Testing seven moments of two qubits

X, Y, Z are Pauli matrices. Does any state have these means?
  (a) ⟨X₂⟩ = −1, ⟨Z₁⟩ = −0.5, ⟨Z₂⟩ = −0.1, ⟨X₁Z₂⟩ = 0, ⟨Y₁Y₂⟩ = 0.1, ⟨Z₁X₂⟩ = 0.7, ⟨Z₁Z₂⟩ = 0.1
  (b) ⟨X₂⟩ = −0.6, ⟨Z₁⟩ = −0.6, ⟨Z₂⟩ = 0, ⟨X₁Z₂⟩ = −0.8, ⟨Y₁Y₂⟩ = −0.8, ⟨Z₁X₂⟩ = 1, ⟨Z₁Z₂⟩ = 0
  (c) ⟨X₂⟩ = 0, ⟨Z₁⟩ = −0.3, ⟨Z₂⟩ = −0.1, ⟨X₁Z₂⟩ = −1, ⟨Y₁Y₂⟩ = −0.8, ⟨Z₁X₂⟩ = 0.9, ⟨Z₁Z₂⟩ = 0.4
  (d) ⟨X₂⟩ = −0.1, ⟨Z₁⟩ = −0.2, ⟨Z₂⟩ = −0.6, ⟨X₁Z₂⟩ = −1, ⟨Y₁Y₂⟩ = −0.8, ⟨Z₁X₂⟩ = 0.8, ⟨Z₁Z₂⟩ = 0

(a) For A = x₁ + x₂·X₂ + x₃·Z₁X₂ + x₄·X₁Z₂ + x₅·iZ₁Y₂ with real x, every state has ⟨A†A⟩ = xᵀMx ≥ 0. Here Mᵢⱼ is the real part of ⟨Oᵢ†Oⱼ⟩, for the operators O in A:
  M₁₁ = 1; M₁₂ = ⟨X₂⟩; M₁₃ = ⟨Z₁X₂⟩; M₁₄ = ⟨X₁Z₂⟩; M₁₅ = 0
  M₂₂ = 1; M₂₃ = ⟨Z₁⟩; M₂₄ = 0; M₂₅ = −⟨Z₁Z₂⟩
  M₃₃ = 1; M₃₄ = ⟨Y₁Y₂⟩; M₃₅ = −⟨Z₂⟩
  M₄₄ = 1; M₄₅ = 0
  M₅₅ = 1
With the given numbers, M = [[1, −1, 0.7, 0, 0], [−1, 1, −0.5, 0, −0.1], [0.7, −0.5, 1, 0.1, 0.1], [0, 0, 0.1, 1, 0], [0, −0.1, 0.1, 0, 1]]. No principal 2 × 2 minor is negative. Completing squares,
  10xᵀMx = (1/10)(x₃ + 10x₄)² + (1/10)(10x₁ − 10x₂ + 7x₃)² + (1/5)(2x₂ + 5x₃ + x₅)² + (1/5)(−x₂ + 7x₅)² − x₂².

The squared forms are independent, so a negative coefficient makes xᵀMx negative for some x, and no state has these means. For example, A = 3 + 3X₂ − Z₁X₂ demands 19 + 18⟨X₂⟩ − 6⟨Z₁X₂⟩ − 6⟨Z₁⟩ ≥ 0, but 19 + 18·(−1) − 6·0.7 − 6·(−0.5) = −0.2.

(b) With the given numbers, M = [[1, −0.6, 1, −0.8, 0], [−0.6, 1, −0.6, 0, 0], [1, −0.6, 1, −0.8, 0], [−0.8, 0, −0.8, 1, 0], [0, 0, 0, 0, 1]]. Completing squares,
  5xᵀMx = 5x₅² + (1/5)(−3x₁ + 5x₂ − 3x₃)² + (1/5)(4x₁ + 4x₃ − 5x₄)².

No square has a negative coefficient, which proves nothing by itself. But the means are those of |↑↑⟩ + |↑↓⟩ − 2|↓↑⟩ + 2|↓↓⟩ (with Z = 1 on ↑), of squared norm 10.

(c) With the given numbers, M = [[1, 0, 0.9, −1, 0], [0, 1, −0.3, 0, −0.4], [0.9, −0.3, 1, −0.8, 0.1], [−1, 0, −0.8, 1, 0], [0, −0.4, 0.1, 0, 1]]. Completing squares,
  10xᵀMx = (2/5)(−5x₁ − 4x₃ + 5x₄)² + (1/10)(10x₂ − 3x₃ − 4x₅)² + (1/210)(−x₃ + 42x₅)² + (1/29715)(105x₁ + 283x₃)² − (105/283)x₁².

No state has these means: A = 3 − Z₁X₂ + 2X₁Z₂ demands 14 − 6⟨Z₁X₂⟩ + 12⟨X₁Z₂⟩ − 4⟨Y₁Y₂⟩ ≥ 0, but 14 − 6·0.9 + 12·(−1) − 4·(−0.8) = −0.2.

(d) With the given numbers, M = [[1, −0.1, 0.8, −1, 0], [−0.1, 1, −0.2, 0, 0], [0.8, −0.2, 1, −0.8, 0.6], [−1, 0, −0.8, 1, 0], [0, 0, 0.6, 0, 1]]. Completing squares,
  10xᵀMx = (2/5)(3x₃ + 5x₅)² + (2/5)(−5x₁ − 4x₃ + 5x₄)² + (1/10)(−x₁ + 10x₂ − 2x₃)² − (1/10)(x₁ + 2x₃)².

No state has these means: A = X₂ + 4Z₁X₂ + 3X₁Z₂ − 2iZ₁Y₂ demands 30 + 8⟨Z₁⟩ + 4⟨Z₁Z₂⟩ + 24⟨Y₁Y₂⟩ + 16⟨Z₂⟩ ≥ 0, but 30 + 8·(−0.2) + 24·(−0.8) + 16·(−0.6) = −0.4.